Lehmann's and Ritz's bounds from two functions for a quartic single well

(a) A particle on the line has H = −d²/dx² + V with V = 2x⁴ + x/4 (ħ²/2m = 1). E₀ < E₁ < … are its levels. Enclose E₀ and E₁ with 2 × 2 matrices.
(b) As in (a), with V = 2x⁴ + 2x.
(c) As in (a), with V = 2x⁴ + 4x.

Bounds, including those on roots, are rounded outwards (lower ones down, upper ones up). Percentage gaps come from the rounded numbers as printed.

(a) The harmonic potential V₀ = 169x²/36 has levels eₙ = (13/6)(2n + 1). Since
  V − V₀ + 16/5 = 2x⁴ − 169x²/36 + x/4 + 16/5 = 2(x² − 5/4)² + (5/24)(x + 3/5)² + 7x²/72 ≥ 0
min–max gives E₂ ≥ 65/6 − 16/5 = 229/30 > 15/2.

Put K = H − 15/2, and take χ₁ = φ = e^(−x²) and χ₂ = xφ. Then Kχ₁ = (2x⁴ − 4x² + x/4 − 11/2)φ and Kχ₂ = (2x⁵ − 4x³ + x²/4 − 3x/2)φ. Averaging over the normalized φ², x is Gaussian with mean 0 and variance 1/4, so ⟨x⟩ = 0, ⟨x²⟩ = 1/4, ⟨x³⟩ = 0, ⟨x⁴⟩ = 3/16, ⟨x⁵⟩ = 0, ⟨x⁶⟩ = 15/64, ⟨x⁷⟩ = 0, ⟨x⁸⟩ = 105/256, ⟨x⁹⟩ = 0 and ⟨x¹⁰⟩ = 945/1024. Then
  A₁₁ = (χ₁, Kχ₁) = ⟨2x⁴ − 4x² + x/4 − 11/2⟩ = 3/8 − 1 − 11/2 = −49/8
  A₁₂ = (χ₁, Kχ₂) = ⟨2x⁵ − 4x³ + x²/4 − 3x/2⟩ = 1/16
  A₂₂ = (χ₂, Kχ₂) = ⟨2x⁶ − 4x⁴ + x³/4 − 3x²/2⟩ = 15/32 − 3/4 − 3/8 = −21/32
  B₁₁ = (Kχ₁, Kχ₁) = ⟨4x⁸ − 16x⁶ + x⁵ − 6x⁴ − 2x³ + 705x²/16 − 11x/4 + 121/4⟩ = 105/64 − 15/4 − 9/8 + 705/64 + 121/4 = 1217/32
  B₁₂ = (Kχ₁, Kχ₂) = ⟨4x⁹ − 16x⁷ + x⁶ + 2x⁵ − 2x⁴ + 449x³/16 − 7x²/4 + 33x/4⟩ = 15/64 − 3/8 − 7/16 = −37/64
  B₂₂ = (Kχ₂, Kχ₂) = ⟨4x¹⁰ − 16x⁸ + x⁷ + 10x⁶ − 2x⁵ + 193x⁴/16 − 3x³/4 + 9x²/4⟩ = 945/256 − 105/16 + 75/32 + 579/256 + 9/16 = 147/64
and the overlaps are S = [[1, 0], [0, 1/4]]. A is negative definite, with determinant 257/64.

Write E = 15/2 − s. Ritz's det(A + sS) = 0 is 16s² − 140s + 257 = 0, with roots of at least 6.129 and 2.62. Lehmann's det(B + sA) = 0 is 16448s² − 159556s + 356429 = 0, with roots of at most 6.213 and 3.489. The latter is Ritz's method for 1/K on the vectors Kχ, and gives lower bounds on E₀ and E₁, since K has no third negative level.

So 1.287 ≤ E₀ ≤ 1.371 and 4.011 ≤ E₁ ≤ 4.880, gaps of 2.4% and 25% of the numerical spacing. The uncertified numerical values are 1.3308 and 4.7867.

(b) The harmonic potential V₀ = 4x² + 2x has levels eₙ = 2(2n + 1) − 1/4. Since
  V − V₀ + 2 = 2x⁴ − 4x² + 2 = 2(x² − 1)² ≥ 0
min–max gives E₂ ≥ 39/4 − 2 = 31/4.

Put K = H − 31/4, and take χ₁ = φ = e^(−5x²/4) and χ₂ = xφ. Then Kχ₁ = (2x⁴ − 25x²/4 + 2x − 21/4)φ and Kχ₂ = (2x⁵ − 25x³/4 + 2x² − x/4)φ. Averaging over the normalized φ², x is Gaussian with mean 0 and variance 1/5, so ⟨x⟩ = 0, ⟨x²⟩ = 1/5, ⟨x³⟩ = 0, ⟨x⁴⟩ = 3/25, ⟨x⁵⟩ = 0, ⟨x⁶⟩ = 3/25, ⟨x⁷⟩ = 0, ⟨x⁸⟩ = 21/125, ⟨x⁹⟩ = 0 and ⟨x¹⁰⟩ = 189/625. Then
  A₁₁ = (χ₁, Kχ₁) = ⟨2x⁴ − 25x²/4 + 2x − 21/4⟩ = 6/25 − 5/4 − 21/4 = −313/50
  A₁₂ = (χ₁, Kχ₂) = ⟨2x⁵ − 25x³/4 + 2x² − x/4⟩ = 2/5
  A₂₂ = (χ₂, Kχ₂) = ⟨2x⁶ − 25x⁴/4 + 2x³ − x²/4⟩ = 6/25 − 3/4 − 1/20 = −14/25
  B₁₁ = (Kχ₁, Kχ₁) = ⟨4x⁸ − 25x⁶ + 8x⁵ + 289x⁴/16 − 25x³ + 557x²/8 − 21x + 441/16⟩ = 84/125 − 3 + 867/400 + 557/40 + 441/16 = 41327/1000
  B₁₂ = (Kχ₁, Kχ₂) = ⟨4x⁹ − 25x⁷ + 8x⁶ + 449x⁵/16 − 25x⁴ + 307x³/8 − 11x² + 21x/16⟩ = 24/25 − 3 − 11/5 = −106/25
  B₂₂ = (Kχ₂, Kχ₂) = ⟨4x¹⁰ − 25x⁸ + 8x⁷ + 609x⁶/16 − 25x⁵ + 57x⁴/8 − x³ + x²/16⟩ = 756/625 − 21/5 + 1827/400 + 171/200 + 1/80 = 12223/5000
and the overlaps are S = [[1, 0], [0, 1/5]]. A is negative definite, with determinant 2091/625.

Write E = 31/4 − s. Ritz's det(A + sS) = 0 is 250s² − 2265s + 4182 = 0, with roots of at least 6.47 and 2.58. Lehmann's det(B + sA) = 0 is 5576000s² − 58423860s + 138417307 = 0, with roots of at most 6.86 and 3.62.

So 0.89 ≤ E₀ ≤ 1.28 and 4.13 ≤ E₁ ≤ 5.17, gaps of 10% and 28% of the numerical spacing. The uncertified numerical values are 1.014 and 4.738.

(c) The harmonic potential V₀ = 4x² + 4x has levels eₙ = 2(2n + 1) − 1. Since
  V − V₀ + 2 = 2x⁴ − 4x² + 2 = 2(x² − 1)² ≥ 0
min–max gives E₂ ≥ 9 − 2 = 7.

Put K = H − 7, and take χ₁ = φ = e^(−3(x + 1/2)²/2) and χ₂ = xφ. Then Kχ₁ = (2x⁴ − 9x² − 5x − 25/4)φ and Kχ₂ = (2x⁵ − 9x³ − 5x² − x/4 + 3)φ. Averaging over the normalized φ², x is Gaussian with mean −1/2 and variance 1/6, so ⟨x⟩ = −1/2, ⟨x²⟩ = 5/12, ⟨x³⟩ = −3/8, ⟨x⁴⟩ = 19/48, ⟨x⁵⟩ = −43/96, ⟨x⁶⟩ = 319/576, ⟨x⁷⟩ = −835/1152, ⟨x⁸⟩ = 6971/6912, ⟨x⁹⟩ = −753/512 and ⟨x¹⁰⟩ = 20719/9216. Then
  A₁₁ = (χ₁, Kχ₁) = ⟨2x⁴ − 9x² − 5x − 25/4⟩ = 19/24 − 15/4 + 5/2 − 25/4 = −161/24
  A₁₂ = (χ₁, Kχ₂) = ⟨2x⁵ − 9x³ − 5x² − x/4 + 3⟩ = −43/48 + 27/8 − 25/12 + 1/8 + 3 = 169/48
  A₂₂ = (χ₂, Kχ₂) = ⟨2x⁶ − 9x⁴ − 5x³ − x²/4 + 3x⟩ = 319/288 − 57/16 + 15/8 − 5/48 − 3/2 = −629/288
  B₁₁ = (Kχ₁, Kχ₁) = ⟨4x⁸ − 36x⁶ − 20x⁵ + 56x⁴ + 90x³ + 275x²/2 + 125x/2 + 625/16⟩ = 6971/1728 − 319/16 + 215/24 + 133/6 − 135/4 + 1375/24 − 125/4 + 625/16 = 80483/1728
  B₁₂ = (Kχ₁, Kχ₂) = ⟨4x⁹ − 36x⁷ − 20x⁶ + 68x⁵ + 96x⁴ + 167x³/2 + 11x²/2 − 215x/16 − 75/4⟩ = −753/128 + 835/32 − 1595/144 − 731/24 + 38 − 501/16 + 55/24 + 215/32 − 75/4 = −28081/1152
  B₂₂ = (Kχ₂, Kχ₂) = ⟨4x¹⁰ − 36x⁸ − 20x⁷ + 80x⁶ + 102x⁵ + 59x⁴/2 − 103x³/2 − 479x²/16 − 3x/2 + 9⟩ = 20719/2304 − 6971/192 + 4175/288 + 1595/36 − 731/16 + 1121/96 + 309/16 − 2395/192 + 3/4 + 9 = 32407/2304
and the overlaps are S = [[1, −1/2], [−1/2, 5/12]]. A is negative definite, with determinant 7793/3456.

Write E = 7 − s. Ritz's det(A + sS) = 0 is 576s² − 5040s + 7793 = 0, with roots of at least 6.743 and 2.006. Lehmann's det(B + sA) = 0 is 4488768s² − 48636592s + 121292449 = 0, with roots of at most 6.944 and 3.892.

So 0.056 ≤ E₀ ≤ 0.257 and 3.108 ≤ E₁ ≤ 4.994, gaps of 4.6% and 43% of the numerical spacing. The uncertified numerical values are 0.1364 and 4.5102.